Glauber dynamics of a lattice gas on the ruby lattice 3.4.6.4

Every site of the ruby lattice 3.4.6.4 (each site has 2 hexagon bonds and 2 triangle bonds) has a particle (●) or none (○). A configuration's weight has a factor 0 per hexagon bond with both ends occupied, 1/2 per triangle bond with both ends occupied and 1/2 per particle. At rate 1 each site is redrawn given the rest. Bound the generator's least nonzero decay rate Δ, for all large periodic systems whose sides are multiples of 6 cells.

All bounds and ranges are rounded outwards (lower limits down, upper ones up). The percentage width comes from the printed bounds.

Dobrushin's bound. A one-site difference between two coupled copies heals at rate 1. It spreads to a neighbour no faster than its influence, the total variation by which it changes that neighbour's law. So Δ ≥ 1 − Σ influence. Throughout, outside neighbours are treated as independent, even if shared or adjacent, which only adds cases. A site's law, as one neighbour (the partner) changes, with one row for each value of its odds:
other neighbours | odds ●:○ without the partner | P(●) if the partner is ●, ○ | influence
hexagon bond:
hexagon ●, triangle ●● | 0:1 | 0, 0 | 0
hexagon ○, triangle ●● | 1:8 | 0, 1/9 | 1/9
hexagon ○, triangle ●○ | 1:4 | 0, 1/5 | 1/5
hexagon ○, triangle ○○ | 1:2 | 0, 1/3 | 1/3
triangle bond:
hexagon ●●, triangle ● | 0:1 | 0, 0 | 0
hexagon ○○, triangle ● | 1:4 | 1/9, 1/5 | 4/45
hexagon ○○, triangle ○ | 1:2 | 1/5, 1/3 | 2/15
Here 1 − (2·1/3 + 2·2/15) gives Δ ≥ 1/15.

Pairs. Minus the generator is a sum H of projectors hₓ = 1 − (conditional average over site x), which commute unless adjacent, so H² ≥ H + Σ{h,h′} over bonds. Also {h,h′} ≥ −c(h + h′), with c the two sites' maximal correlation given the rest. The largest distinct values:
bond | their odds without each other | joint weights | c²
hexagon | 1:2, 1:2 | [[0,1], [1,2]] | 1²/(1·3·1·3) = 1/9
triangle | 1:2, 1:2 | [[1,4], [4,8]] | 8²/(5·12·5·12) = 4/225
So the largest c on each bond equals the largest influence, and this gains nothing on Dobrushin.

The coefficient of h may depend on the other sites, which h leaves alone. An exact check shows {h,h′} + ah + a′h′ ≥ 0 with these a, listed by the site's odds without its partner, for partner ●, ○ (a dash where h vanishes):
hexagon bond: 1:8 → –, 0.112; 1:4 → –, 0.201; 1:2 → –, 0.334
triangle bond: 1:4 → 0.293, 0.063; 1:2 → 0.345, 0.07
Over its bonds, a site's a add up to 2·0.112 + 2·0.293 = 0.81 amid hexagon ○○, triangle ●●; 2·0.201 + 0.063 + 0.345 = 0.81 amid hexagon ○○, triangle ●○; 2·0.334 + 2·0.07 = 0.808 amid hexagon ○○, triangle ○○. The largest possible sum is 0.81, so Δ ≥ 0.19.

Clusters. A semidefinite program shares the products in H² among the bonds and the connected sets of k sites, so that each set's Σb{h,h′} + Σah is ≥ 0 for every boundary. Then Δ ≥ 1 − Σa, summed over the sets that contain a site.
k | shapes | boundary cases | Δ ≥ (each a constant) | Δ ≥ (each a depends on the neighbours) | unknowns in the latter | seconds
2 | 2 | 14 | 0.0666 | 0.193 | 7 | 0.02
3 | 3 | 82 | 0.306 | 0.350 | 33 | 0.06
4 | 7 | 430 | 0.354 | 0.391 | 96 | 0.6
Without the positive products of non-neighbours, k = 4 gives 0.301.

Upper bound. Δ ≤ ⟨H²⟩/⟨H⟩ for any test function. Take Σεₓuₓ, with u = 1, 0 on ●, ○ and ε having phases in multiples of π/3 whose differences have mean cosine −1 on hexagon bonds and −1/2 on triangle bonds (averaging over the pattern's symmetric images gives every such bond that mean). With dₓ = hₓuₓ, the ratio is 1 + 2Σ_bonds Re(ε*ε′)⟨dd′⟩/Σ_sites |ε|²⟨d²⟩. Each average lies between its extremes over all boundary conditions of a surrounding patch:
patch | ⟨d²⟩ | ⟨dd′⟩ hexagon | ⟨dd′⟩ triangle | Δ ≤
8 sites (0.01 s) | 0.098 to 0.223 | 0.0206 to 0.0556 | 0.0067 to 0.0272 | 0.786
10 sites (0.02 s) | 0.098 to 0.192 | 0.0206 to 0.0556 | 0.0067 to 0.0253 | 0.751
14 sites (0.03 s) | 0.098 to 0.146 | 0.0206 to 0.0491 | 0.0067 to 0.0177 | 0.672
20 sites (0.6 s) | 0.116 to 0.144 | 0.0224 to 0.0301 | 0.007 to 0.0125 | 0.641
Per cell, the last is 1 + (−12·0.0224 − 6·0.007)/(6·0.144). So 0.391 ≤ Δ ≤ 0.641, a width of 39% of the upper bound.